The transverse-field Ising model on an 11-site fragment of the face-centred cubic lattice, at Γ = 1

With Pauli matrices on 11 sites, H = C − Γ Σ Xᵢ and C = Σ J ZᵢZⱼ over 18 bonds:
J = 2 on 4–8, 5–8
J = 1 on 1–4, 1–7, 3–5, 3–9, 4–7, 5–9, 7–10, 8–10, 8–11, 9–11
J = −1 on 2–4, 2–5, 2–8, 4–6, 5–6, 6–8
Bound the lowest energy E₀.

Bounds are rounded outwards (lower ones down, upper ones up), and the values g(b) are rounded down before they are summed. Errors come from the printed bounds.

C is least, −12, in 8 configurations, such as {1,3,7,8,9} down, which frustrates 1–7, 2–8, 3–9, 6–8. So −12 − 11×1 = −23 ≤ E₀ ≤ −12. Give each site half of its bonds' energy, of size at most ½Σ|J|. Xᵢ anticommutes with that, so E₀ ≥ −4×√(1² + 1²) − 4×√(1² + 1.5²) − 2×√(1² + 3²) − √(1² + 4²) ≥ −23.316. That ignores frustration. Sharing out only 0.35C, and bounding the rest by C's minimum, E₀ ≥ −0.65×12 − 4×√(1² + 0.35²) − 4×√(1² + 0.525²) − 2×√(1² + 1.05²) − √(1² + 1.4²) ≥ −21.177.

No off-diagonal element is positive, so E₀ ≥ min Hψ/ψ over configurations, for any ψ > 0 (Barta). Take ψ = r^(C/2) with r = 0.747. If flipping site i raises C by 2bᵢ, then Hψ/ψ = Σ g(bᵢ) with g(b) = −b/2 − 0.747ᵇ, which is at least −4.097 at b = 8, −3.174 at 6, −2.312 at 4, −1.917 at 3, −1.559 at 2, −1.247 at 1, −1 at 0, −0.839 at −1, −0.793 at −2, −0.9 at −3, −1.212 at −4, −2.756 at −6, −6.315 at −8. The worst configuration at each value of C:
C | configurations | down spins of the worst | Hψ/ψ
−12 | 8 | {1,3,7,8,9} | 2g(6) + g(4) + 2g(2) + 4g(1) + 2g(0) ≥ −18.766
−10 | 32 | {1,3,7,8} | g(6) + 2g(4) + 2g(2) + 3g(1) + 2g(0) + g(−1) ≥ −17.496
−8 | 74 | {2,4,5,6,10} | 2g(6) + 2g(2) + 3g(1) + 2g(0) + g(−1) + g(−2) ≥ −16.839
−6 | 168 | {1,7,8} | g(6) + g(4) + 2g(2) + 3g(1) + 2g(0) + g(−2) + g(−3) ≥ −16.038
−4 | 296 | {3,4,7,8,9} | g(6) + 3g(2) + 2g(1) + 2g(0) + 2g(−1) + g(−4) ≥ −15.235
−2 | 340 | {2,6,7,8} | g(8) + g(3) + g(2) + 3g(0) + 2g(−1) + 2g(−2) + g(−3) ≥ −14.737
0 | 332 | {1,3,4,7,8,9} | g(6) + 2g(2) + g(1) + 2g(0) + 3g(−1) + g(−2) + g(−6) ≥ −15.605
2 | 320 | {2,7,9} | 3g(3) + 4g(0) + 2g(−2) + g(−3) + g(−6) ≥ −14.993
4 | 194 | {2,4,6,10} | g(6) + g(2) + g(1) + g(0) + 2g(−1) + 3g(−2) + g(−3) + g(−6) ≥ −14.693
6 | 88 | {1,2,6,9,10} | g(3) + 2g(2) + g(1) + 2g(0) + 2g(−3) + 2g(−4) + g(−6) ≥ −15.262
8 | 98 | {2,6,7,9} | 2g(3) + 4g(0) + 2g(−3) + 2g(−4) + g(−8) ≥ −18.373
10 | 56 | {2,3,6,7} | g(3) + g(2) + 2g(0) + g(−1) + g(−2) + 2g(−3) + 2g(−4) + g(−8) ≥ −17.647
12 | 12 | {1,2,3,6} | 2g(2) + 2g(−1) + 2g(−2) + 2g(−3) + 2g(−4) + g(−8) ≥ −16.921
14 | 20 | {2,6,7} | g(3) + 2g(0) + 2g(−2) + 3g(−3) + g(−4) + g(−6) + g(−8) ≥ −18.486
16 | 8 | {1,2,6} | g(2) + g(−1) + 3g(−2) + 3g(−3) + g(−4) + g(−6) + g(−8) ≥ −17.76
20 | 2 | {2,6} | 4g(−2) + 4g(−3) + 2g(−6) + g(−8) ≥ −18.599
So Barta's bound is E₀ ≥ −18.766.

The eigenvector certifies −16.34181 ≤ E₀ ≤ −16.34180. It has mean X ≈ 0.59, and weight ≈ 0.46 on the 8 minima of C. Optimized Barta and Rayleigh bounds, with sizes counted after symmetry, and errors from that upper end relative to the 4.3418 that it gains below −12:
  log ψ ∝ C (1 parameter): −18.756 (56%) and −15.841 (12%)
  a weight per bond (8 parameters): −17.442 (25%) and −16.141 (4.6%)
  + ZᵢZⱼ at distance 2 (19 parameters, 0.1 s): −16.718 (8.7%) and −16.279 (1.4%)
  + all ZᵢZⱼ (26 parameters): −16.647 (7.0%) and −16.295 (1.1%)
  + any function of each bᵢ (38 parameters, 0.1 s): −16.472 (3.0%) and −16.319 (0.53%)
Minimizing ⟨H⟩ subject only to ⟨O†O⟩ ≥ 0 needs no enumeration. It gives −16.812 (11%; 84 moments) with O spanned by 1 and single Paulis, −16.806 (11%; 184 moments) with bond ZZ too and −16.370 (0.65%; 1163 moments, 0.7 s) with all bond strings.

The two simple lower bounds at other fields, each retuned, with wC shared out among the sites and the rest bounded by C's minimum:
Γ | w | anticommutation ≥ | r | Barta ≥ | E₀ ≤
0.25 | 0.1 | −14.30 | 0.604 | −13.35 | −12.65
3 | 1 | −39.56 | 0.8693 | −37.27 | −34.78
10 | 1 | −112.30 | 0.9532 | −111.56 | −110.56